Completing the square for a sextic single well

(a) A particle on the line has H = −d²/dx² + V with V = 9x⁶ − x³ (ħ²/2m = 1). E₀ is its lowest energy. Bound E₀ from below by factorizing H, and from above by a trial state.
(b) As in (a), with V = 9x⁶ − 2x³.
(c) As in (a), with V = 9x⁶ − 9x³.

Bounds are rounded outwards (lower ones down, upper ones up). Gaps, and the percentages by which bounds miss, come from the rounded numbers as printed.

(a) For real W(x), integrating ‖ψ′ + Wψ‖² by parts gives H = A†A + U, with A = d/dx + W and U = V + W′ − W². As A†A ≥ 0, E₀ ≥ inf U, and a number lies under U if the difference can be written with no negative term.

With W = ax, U = 9x⁶ − x³ − a²x² + a, and inf U is largest near a = 1.48. For W = x,
  W′ = 1 and W² = x²
  U = 9x⁶ − x³ − x² + 1
  U − 3/4 = 9x⁶ − x³ − x² + 1/4 = (x − 1/2)²[(x + 1/2)²(9x² + 5/2) + 2(x + 1/4)²] + (1/16)(x − 1)² ≥ 0
so E₀ ≥ 3/4 = 0.75.

With W = bx³ + ax, U = (9 − b²)x⁶ − 2abx⁴ − x³ + (3b − a²)x² + a, and inf U is largest near a = 1.73 and b = 1.74. For W = 9x³/5 + 17x/10,
  W′ = 27x²/5 + 17/10 and W² = 81x⁶/25 + 153x⁴/25 + 289x²/100
  U = 144x⁶/25 − 153x⁴/25 − x³ + 251x²/100 + 17/10
  U − 17/10 = 144x⁶/25 − 153x⁴/25 − x³ + 251x²/100 = (144/25)x²(x² − 7/12)² + (3/5)x²(x − 5/6)² + 2x²/15 ≥ 0
so E₀ ≥ 17/10 = 1.7.

Upper bound. The mean energy of any trial state is at least E₀. Take ψ = φ = e^(−3x²/2), so that ψ′/φ = −3x. Averaging over the normalized φ², x is Gaussian with mean 0 and variance 1/6, so ⟨x²⟩ = 1/6, ⟨x³⟩ = 0 and ⟨x⁶⟩ = 5/72. Then
  kinetic = ⟨9x²⟩ = 3/2
  potential = ⟨9x⁶ − x³⟩ = 5/8
and E₀ ≤ 3/2 + 5/8 = 17/8 < 2.13.

So 1.70 ≤ E₀ ≤ 2.13, a gap of 22% of the zero-point energy (2.00). Numerically (uncertified) E₀ ≈ 1.976. On the same scale the lower bounds 0.75 and 1.70 miss it by 61% and 14%, and the upper by 7.7%. In the numerical state, and for the last W, ⟨A†A⟩ makes up 8% of E₀ − 17/10 and ⟨U − 17/10⟩ the other 92%.

(b) With W = ax, U = 9x⁶ − 2x³ − a²x² + a, and inf U is largest near a = 1.36. For W = 3x/2,
  W′ = 3/2 and W² = 9x²/4
  U = 9x⁶ − 2x³ − 9x²/4 + 3/2
  U − 1/2 = 9x⁶ − 2x³ − 9x²/4 + 1 = (x + 1/2)²[(x − 2/3)²[9(x + 1/6)² + 1121/572] + (2597/572)(x − 599/1113)²] + (225/848)(x − 19/15)² ≥ 0
so E₀ ≥ 1/2 = 0.5.

With W = bx³ + ax, U = (9 − b²)x⁶ − 2abx⁴ − 2x³ + (3b − a²)x² + a, and inf U is largest near a = 1.58 and b = 1.75. For W = 7x³/4 + 19x/12,
  W′ = 21x²/4 + 19/12 and W² = 49x⁶/16 + 133x⁴/24 + 361x²/144
  U = 95x⁶/16 − 133x⁴/24 − 2x³ + 395x²/144 + 19/12
  U − 19/12 = 95x⁶/16 − 133x⁴/24 − 2x³ + 395x²/144 = (95/16)x²(x² − 7/12)² + (133/96)x²(x − 96/133)² + 29x²/34048 ≥ 0
so E₀ ≥ 19/12 > 1.58.

Upper bound. Take ψ = φ = e^(−3x²/2), so that ψ′/φ = −3x. Averaging over the normalized φ², x is Gaussian with mean 0 and variance 1/6, so ⟨x²⟩ = 1/6, ⟨x³⟩ = 0 and ⟨x⁶⟩ = 5/72. Then
  kinetic = ⟨9x²⟩ = 3/2
  potential = ⟨9x⁶ − 2x³⟩ = 5/8
and E₀ ≤ 3/2 + 5/8 = 17/8 < 2.13.

So 1.58 ≤ E₀ ≤ 2.13, a gap of 27% of the zero-point energy (2.07). Numerically (uncertified) E₀ ≈ 1.955. On the same scale the lower bounds 0.50 and 1.58 miss it by 70% and 18%, and the upper by 8.5%. In the numerical state, and for the last W, ⟨A†A⟩ makes up 14% of E₀ − 19/12 and ⟨U − 19/12⟩ the other 86%.

(c) With W = ax³, U = (9 − a²)x⁶ − 9x³ + 3ax², and inf U is largest near a = 1.58. For W = 2x³,
  W′ = 6x² and W² = 4x⁶
  U = 5x⁶ − 9x³ + 6x²
  U = x²(x − 3/4)²[5(x + 3/4)² + 11/2] + (1/8)x²(x − 3)² + 51x²/256 ≥ 0
so E₀ ≥ 0.

With W = kx³ + bx + a, U = (9 − k²)x⁶ − 2bkx⁴ − (2ak + 9)x³ + (3k − b²)x² − 2abx + b − a², and inf U is largest near a = −0.567, b = 1.09 and k = 1.86. For W = 9x³/5 + 4x/5 − 2/5,
  W′ = 27x²/5 + 4/5 and W² = 81x⁶/25 + 72x⁴/25 − 36x³/25 + 16x²/25 − 16x/25 + 4/25
  U = 144x⁶/25 − 72x⁴/25 − 189x³/25 + 119x²/25 + 16x/25 + 16/25
  U − 3/5 = (x − 5/6)²[(x + 1/12)²[(144/25)(x + 3/4)² + 2/5] + 4(x + 23/600)² + 253/120000] + (1/64)(x + 281/450)² + 1459/135000 ≥ 0
so E₀ ≥ 3/5 = 0.6.

Upper bound. Take ψ = φ = e^(−3(x − 1/4)²/2), so that ψ′/φ = 3/4 − 3x. Averaging over the normalized φ², x is Gaussian with mean 1/4 and variance 1/6, so ⟨x⟩ = 1/4, ⟨x²⟩ = 11/48, ⟨x³⟩ = 9/64 and ⟨x⁶⟩ = 5809/36864. Then
  kinetic = ⟨9x² − 9x/2 + 9/16⟩ = 33/16 − 9/8 + 9/16 = 3/2
  potential = ⟨9x⁶ − 9x³⟩ = 5809/4096 − 81/64 = 625/4096
and E₀ ≤ 3/2 + 625/4096 = 6769/4096 < 1.66.

So 0.60 ≤ E₀ ≤ 1.66, a gap of 30% of the zero-point energy (3.58). Numerically (uncertified) E₀ ≈ 1.334. On the same scale the lower bounds 0.00 and 0.60 miss it by 37% and 21%, and the upper by 9.1%. In the numerical state, and for the last W, ⟨A†A⟩ makes up 21% of E₀ − 3/5 and ⟨U − 3/5⟩ the other 79%.